Certified correlations of a spin-½ Heisenberg strip with four sites and one heptagon per cell

Each cell n ∈ ℤ has spins aₙ, bₙ, cₙ and dₙ of length ½ (ħ = 1), and

H = Σₙ [aₙ·bₙ + bₙ·cₙ + aₙ·dₙ + dₙ·cₙ₊₁ + cₙ·aₙ₊₁].

Bound the mean of O = bₙ·dₙ, averaged over n, in every ground state, and then other correlations.

Bounds are rounded outwards (lower ones down, upper ones up). Widths come from the printed bounds.

The spectrum of O runs from −0.75 to 0.25. A matrix-product state of bond dimension χ = 48 has energy at most U = −1.8364 per cell. A ground state of H is a trial state for H + tΣₙO, so if that operator's energy is at least L(t), then t⟨O⟩ ≥ L(t) − U.

For t = 1, that operator is the sum of the translates of

K = a₂·b₂ + b₂·c₂ + a₂·d₂ + d₁·c₂ + 0.1 c₁·a₂ + 0.9 c₂·a₃ + b₂·d₂.

The sectors of K begin at −1.9745 for total spin ½, −1.962 for 3/2, −0.750 for 5/2 and 1.5 for 7/2. So ⟨O⟩ ≥ (−1.975 + 1.8364)/1 ≥ −0.139.

Averaged over translations, any state's density matrix on the consecutive sites c₁, d₁, a₂, b₂, c₂, d₂, a₃, b₃, c₃, d₃, a₄ (written c₁…a₄) has equal marginals on its first and last seven spins. Minimizing the energy over all such matrices, at round values of t picked with hindsight from the optimization below, gives:

t | L(t) | ⟨O⟩
−5 | −3.002 | ≤ 0.234
−2 | −2.290 | ≤ 0.227
−1 | −2.071 | ≤ 0.235
0.2 | −1.8597 | ≥ −0.117
0.5 | −1.831 | ≥ 0.010
1 | −1.856 | ≥ −0.020

With t optimized for each side, and shown rounded, the interval closes as follows. Each row rests on separate certificates, which are not printed. At infinite t, H drops out, which leaves a bound on O alone, such as an end of its spectrum. Widths are fractions of the operator's spectral range.

best cluster tried of each length, by L(0) | L(0) | best t (lower, upper) | ⟨O⟩ | width | time
c₁…d₂ | −2.119 | 0.742, −∞ | −0.417 to 0.25 | 67% | 0.07 s
c₁…a₃ | −2.025 | 0.94, −∞ | −0.116 to 0.25 | 37% | 0.08 s
b₁…a₃ | −1.994 | 0.848, −12 | −0.095 to 0.248 | 34% | 0.2 s
d₁…d₃ | −1.929 | 0.746, −7.0 | −0.037 to 0.247 | 28% | 0.2 s
c₁…d₃ | −1.913 | 0.715, −4.2 | −0.012 to 0.242 | 25% | 0.6 s
c₁…a₄ | −1.888 | 0.63, −1.96 | 0.016 to 0.227 | 21% | 2 s

Without any U, c₁…a₄ allows −0.75 to 0.25; with U = −1.116 (χ = 1), −0.646 to 0.25; with U = −1.503 (χ = 2), −0.346 to 0.25; with U = −1.748 (χ = 4), −0.100 to 0.249; with U = −1.806 (χ = 8), −0.028 to 0.239.

The same method bounds other means. The last two columns, from the density matrix that gives L(0) and from the trial state, are uncertified.

operator | spectral range | proved on c₁…a₄ | width | at L(0) | trial state
aₙ·bₙ | 1 | −0.625 to −0.104 | 52% | −0.369 | −0.488
bₙ·cₙ | 1 | −0.625 to −0.104 | 52% | −0.369 | −0.264
aₙ·dₙ | 1 | −0.636 to −0.158 | 48% | −0.421 | −0.310
dₙ·cₙ₊₁ | 1 | −0.636 to −0.158 | 48% | −0.421 | −0.510
cₙ·aₙ₊₁ | 1 | −0.462 to −0.138 | 32% | −0.308 | −0.266
cₙ·dₙ | 1 | −0.224 to 0.092 | 32% | −0.048 | −0.014
dₙ·aₙ₊₁ | 1 | −0.224 to 0.092 | 32% | −0.048 | −0.094
aₙ·cₙ | 1 | −0.008 to 0.179 | 19% | 0.096 | 0.103
bₙ·dₙ | 1 | 0.016 to 0.227 | 21% | 0.150 | 0.154

The signs of ⟨cₙ·dₙ⟩, ⟨dₙ·aₙ₊₁⟩ and ⟨aₙ·cₙ⟩ stay open.